Ten spin-polarized electrons on Haldane's sphere at 2l = 16 with V₁ repulsion

N = 10 spin-polarized electrons share the 17 orbitals of one Landau level on a sphere, a finite shell with l = 8. That is one flux quantum below the value 2l = 2 N − 3 of the Moore–Read ν = 1/2 state. With n_m the number of pairs of angular momentum 2l − m (m odd), and Haldane's pseudopotentials V_m as coefficients,
H = n₁.
Bound the ground-state energy E.

After allowing for any numerical error, bounds are rounded outwards (lower ones down, upper ones up), and the certificate's constant down. Gaps come from the printed numbers.

The 8 numbers n_m ≥ 0 sum to 45. Spread evenly over the pair states they give 10.26, the mean energy of all 19,448 states. The occupations 10011111000011110 of the L_z orbitals give E ≤ 7.90. An unrestricted determinant (0.1 s) gives E ≤ 7.49. The best vector in 734 occupation states (50 ms) gives E ≤ 6.46. Gaps to the best upper bound are given as shares of the 3.80 gained below that mean.

Minimizing ⟨H⟩ over mean n_m, under conditions that every state obeys, bounds E from below. The rank-k density multipole has the square G_k = 10 + 2 Σ R_k(m) n_m ≥ 0, where the 6j symbol in R_k(m) = 17(−1)^m{8 8 16−m; 8 8 k} makes it a polynomial in x = (16 − m)(17 − m)/144 − 1: R₁ = x, R₂ = (144 x² + x − 48)/95. The seven holes form h_m = n_m − (3/17) w_m ≥ 0 pairs in a channel of w_m states, so n₁ ≥ 93/17, n₃ ≥ 81/17, n₅ ≥ 69/17 and so on.
The G_k with k ≤ 2 leave the bound at the trivial 0.
With G₁, …, G₃ alone, the minimum 2.85 has n₁ ≈ 2.856, n₃ ≈ 22.92, n₉ ≈ 12.54 and n₁₁ ≈ 6.68, where R₃ ≈ −0.246, −0.373, 0.360, −0.039 and G₁ = G₂ = G₃ = 0. Dually, with rounded multipliers, every V_m ≥ 0.3325 + 0.9330 R₁ + 0.9767 R₂ + 0.5127 R₃, and Σ R_k n_m ≥ −5, so E ≥ 45·0.3325 − 5·2.4224 ≥ 2.85.
With G₁, …, G₄ alone, the minimum 3.06 has n₁ ≈ 3.069, n₃ ≈ 22.35, n₉ ≈ 16.03, n₁₁ ≈ 1.79 and n₁₅ ≈ 1.76, where R₄ ≈ −0.456, 0.095, −0.420, −0.281, 0.861 and G₁ = G₂ = G₃ = G₄ = 0. Dually, again with rounded multipliers, every V_m ≥ 0.3865 + 0.9879 R₁ + 1.0721 R₂ + 0.6377 R₃ + 0.1680 R₄, so E ≥ 45·0.3865 − 5·2.8657 ≥ 3.06.
With G₁, …, G₈ alone, the minimum 3.37 has n₁ ≈ 3.37, n₃ ≈ 20.83, n₅ ≈ 2.18, n₇ ≈ 1.64, n₉ ≈ 8.30 and n₁₁ ≈ 8.68, where R₈ ≈ −0.095, −0.354, 0.319, −0.291, 0.156, 0.136 and G₁ = G₂ = G₃ = G₇ = G₈ = 0.
With G₁, …, G₁₀ alone, the minimum 4.34 has n₁ ≈ 4.347, n₃ ≈ 16.99, n₅ ≈ 6.09, n₇ ≈ 3.17, n₉ ≈ 5.94, n₁₁ ≈ 5.60 and n₁₃ ≈ 2.86, where R₁₀ ≈ −0.012, −0.202, −0.252, 0.304, −0.318, 0.331, −0.316 and G₁ = G₂ = G₃ = G₈ = G₉ = G₁₀ = 0.
Each row gives the bound, and the multipole that its minimum violates most, both from unrounded n_m.
conditions | E ≥ | gap | worst multipole | time
G_k, k ≤ 2 | 0.00 | 170% | G₃ = −24 | <1 ms
G_k, k ≤ 3 | 2.85 | 95% | G₉ = −5.1 | <1 ms
G_k, k ≤ 4 | 3.06 | 89% | G₇ = −11 | <1 ms
G_k, k ≤ 5 | 3.06 | 89% | G₇ = −11 | <1 ms
G_k, k ≤ 6 | 3.06 | 89% | G₇ = −11 | <1 ms
G_k, k ≤ 8 | 3.37 | 81% | G₉ = −6.6 | 1 ms
G_k, k ≤ 10 | 4.34 | 56% | all ≥ 0 | 1 ms
all G_k, holes | 5.47 | 26% | all ≥ 0 | 4 ms

A rounded certificate for the full linear program subtracts
h₁
from H, leaving the constant 5.4705 and pair energies ≥ 0.0000. So E ≥ 0 + 5.4705 ≥ 5.47. The best trial state's excess of 0.99 over that sits, by unrounded values, in h₁ (100%).

For cubic O, O†O + OO† has no three-body part, so it constrains the n_m too. Its positivity for O = a†a†a† (T1: 19 blocks up to 3×3, 30 ms) leaves the bound as it is. Adding O = a†a†a (T2: 23 blocks up to 8×8, 80 ms) gives 5.83 (gap 17%). In all, 5.83 ≤ E ≤ 6.46, with the lower bound from the run with T2, whose own certificate isn't printed.

The mean n_m at each optimum, and the structure factor from all the unrounded n_m (uncertified):
m | x | spread evenly | linear program | + T1, T2 | best trial
1 | 0.67 | 10.26 | 5.47 | 5.84 | 6.46
3 | 0.26 | 8.93 | 14.99 | 13.82 | 12.40
5 | −0.08 | 7.61 | 4.06 | 7.09 | 7.75
7 | −0.38 | 6.29 | 7.47 | 4.50 | 5.69
9 | −0.61 | 4.96 | 7.74 | 5.67 | 5.23
11 | −0.79 | 3.64 | 1.94 | 5.17 | 4.13
13 | −0.92 | 2.32 | 1.24 | 2.38 | 2.42
15 | −0.99 | 0.99 | 2.10 | 0.53 | 0.92
G_k/10 for k = 1, …, 12, linear program: 0, 0, 0.37, 0.70, 1.09, 1.73, 0, 0.05, 0.03, 0.29, 0.62, 0.69.
+ T1, T2: 0.00, 0.11, 0.24, 0.69, 1.56, 0.73, 0.45, 0.26, 0.13, 0.20, 0.34, 0.52.
Best trial: 0.04, 0.10, 0.34, 0.81, 1.14, 0.76, 0.48, 0.31, 0.24, 0.27, 0.35, 0.45.

With the same H and other fluxes:
2l | E ≥ | E ≤
14 | 9.00 | 9.01
15 | 7.25 | 7.26
16 | 5.83 | 6.46
17 | 4.87 | 5.43
The cusp E(15) + E(17) − 2E(16) lies between −0.80 and 1.03, which leaves its sign open.